Certifying the spin gap of butalene in the Hubbard model

The molecule is C₆H₄, with the SMILES C1=CC2=C1C=C2. Its six carbons, numbered in that order, have one π orbital each, and the seven bonds are 1–2–3–4–5–6, 1–4 and 3–6. The Hamiltonian is H = −t Σ hᵢⱼ + U Σ nᵢ↑nᵢ↓, where hᵢⱼ = Σσ (c†ᵢσ cⱼσ + h.c.) hops along a bond. Here t = 1 and U = 3, so energies are in units of t.

For six π electrons in this finite lattice model, E(S) is the lowest energy with total spin S. Which spin lies lowest, and by how much?

Bounds are rounded outwards (lower ones down, upper ones up, after a tiny safety margin that can shift even round values). Gaps and percentages come from the rounded numbers.

The Hückel levels are ±2.414, ±1 and ±0.414, so six free electrons close a shell below a gap of 0.828. Atom by atom, the frontier orbitals are (0.35, −0.35, −0.50, 0.50, 0.35, −0.35) at −0.414 and (0.35, 0.35, −0.50, −0.50, 0.35, 0.35) at 0.414. Atoms 1, 3 and 5 form one sublattice, against three in the other, so Lieb's theorem gives S = 0, but not the size of the gap.

S | multiplets | free electrons | E(S) ≤ (numerical eigenvector)
0 | 175 | −7.66 | −4.282
1 | 189 | −6.83 | −3.828
2 | 35 | −4.83 | −2.766
3 | 1 | 0.00 | 0.001

The trial states suggest Δ = E(1) − E(0) ≈ 0.454, but a positive lower bound on Δ needs a lower bound on E(1) above −4.282. We minimize ⟨H⟩ over moments for which ⟨A†B⟩ is a positive semidefinite matrix, and verify the dual solution in interval arithmetic. The sector enters as ⟨A†Z⟩ = 0 for Z = Σnᵢ − 6 and the total Sᶻ − S and S⁺, which annihilate a multiplet's top state. Moments are averaged over particle–hole conjugation and the four permutations of the atoms that preserve H. Rung 0 draws A and B from 1, cᵢσ, nᵢ, nᵢ↑nᵢ↓, cᵢ↑cᵢ↓ and the spins Sᵢ, and each later rung adds a family, all together with adjoints, spin-rotated images and i ↔ j.

rung | added | moments | seconds | E(0) ≥ | E(1) ≥ | Δ ≥ | Δ ≤
0 | – | 30 and 48 | 0.2 | −7.657 | −6.829 | −2.547 | 3.829
1 | nᵢ↓cᵢ↑ on the 6 atoms | 37 and 62 | 0.2 | −4.770 | −4.263 | 0.019 | 0.942
2 | Sᶻᵢcⱼ↑ + S⁻ᵢcⱼ↓ on the 7 bonds | 62 and 118 | 0.2 | −4.430 | −3.983 | 0.299 | 0.602
3 | Sᶻᵢcₖ↑ + S⁻ᵢcₖ↓ on the 6 pairs i, k two bonds apart | 96 and 189 | 0.5 | −4.385 | −3.947 | 0.335 | 0.557
4 | c†c and cc on all 15 pairs (the D, Q and G conditions) | 136 and 281 | 1.0 | −4.352 | −3.871 | 0.411 | 0.524
5 | c†ⱼ↓cᵢ↑cᵢ↓ on the 7 bonds | 174 and 362 | 1.2 | −4.335 | −3.861 | 0.421 | 0.507
6 | nᵢcⱼ↑ on the 7 bonds | 223 and 462 | 2.1 | −4.326 | −3.857 | 0.425 | 0.498
7 | the spin-½ parts of c†cc, one factor per atom, on the 10 connected triples | 373 and 853 | 13 | −4.295 | −3.840 | 0.442 | 0.467

Rung 1 is the first to prove Δ > 0, and the last bracket is 5.5% as wide as the expected gap. For the other spins, rung 1 without the condition on S⁺ gives E(S) ≥ −2.925 for all S ≥ 2. So the ground state is a singlet, and these bounds put every other spin at least 0.442 higher. Here the sectors are small enough for verified Cholesky factorizations of H − E. With the numerical eigenvectors they give −4.2827 ≤ E(0) ≤ −4.2826 and −3.8289 ≤ E(1) ≤ −3.8288, so 0.4537 ≤ Δ ≤ 0.4539. The differences of each rung's two lower bounds, 0.507, 0.447, 0.438, 0.481, 0.474, 0.469 and 0.455 from rung 1 on, are only estimates. At rung 7, a rotation-invariant mixture with only ⟨S²⟩ ≥ 2 has 373 moments and gives E(1) ≥ −3.928, a loss of 0.088. Keeping Sᶻ = 1 but dropping the condition on S⁺ gives −3.841, a loss of 0.001.

Some uncertified moments at rung 7, beside the symmetry-averaged trial states', are:

moment | S = 0, optimum | S = 0, trial | S = 1, optimum | S = 1, trial
⟨Sᶻ₁⟩ | 0.000 | 0.000 | 0.129 | 0.126
⟨Sᶻ₃⟩ | 0.000 | 0.000 | 0.242 | 0.248
⟨h₁₂⟩ | 0.931 | 0.935 | 1.150 | 1.169
⟨h₁₄⟩ | 1.103 | 1.109 | 0.710 | 0.706
⟨h₃₄⟩ | 0.275 | 0.264 | 0.742 | 0.739
electrons per orbital at −1.000 | 1.797 | 1.800 | 1.719 | 1.727
electrons per orbital at −0.414 | 1.645 | 1.651 | 1.101 | 1.093
electrons per orbital at 0.414 | 0.355 | 0.349 | 0.899 | 0.907
electrons per orbital at 1.000 | 0.203 | 0.200 | 0.281 | 0.273

For other values of U the first rungs give these lower bounds on Δ.

U | E(0) ≤ | E(1) ≤ | difference | rung 1 | rung 2 | rung 3 | rung 4 | rung 5 | rung 6 | rung 7
1 | −6.281 | −5.615 | 0.666 | 0.559 | 0.620 | 0.630 | 0.662 | 0.663 | 0.663 | 0.665
2 | −5.159 | −4.616 | 0.543 | 0.251 | 0.433 | 0.455 | 0.523 | 0.528 | 0.531 | 0.539
4 | −3.619 | −3.222 | 0.397 | −0.116 | 0.221 | 0.270 | 0.334 | 0.347 | 0.352 | 0.376
8 | −2.177 | −1.885 | 0.292 | −0.199 | 0.126 | 0.200 | 0.220 | 0.228 | 0.232 | 0.262
16 | −1.178 | −0.994 | 0.184 | −0.098 | 0.077 | 0.138 | 0.150 | 0.152 | 0.153 | 0.164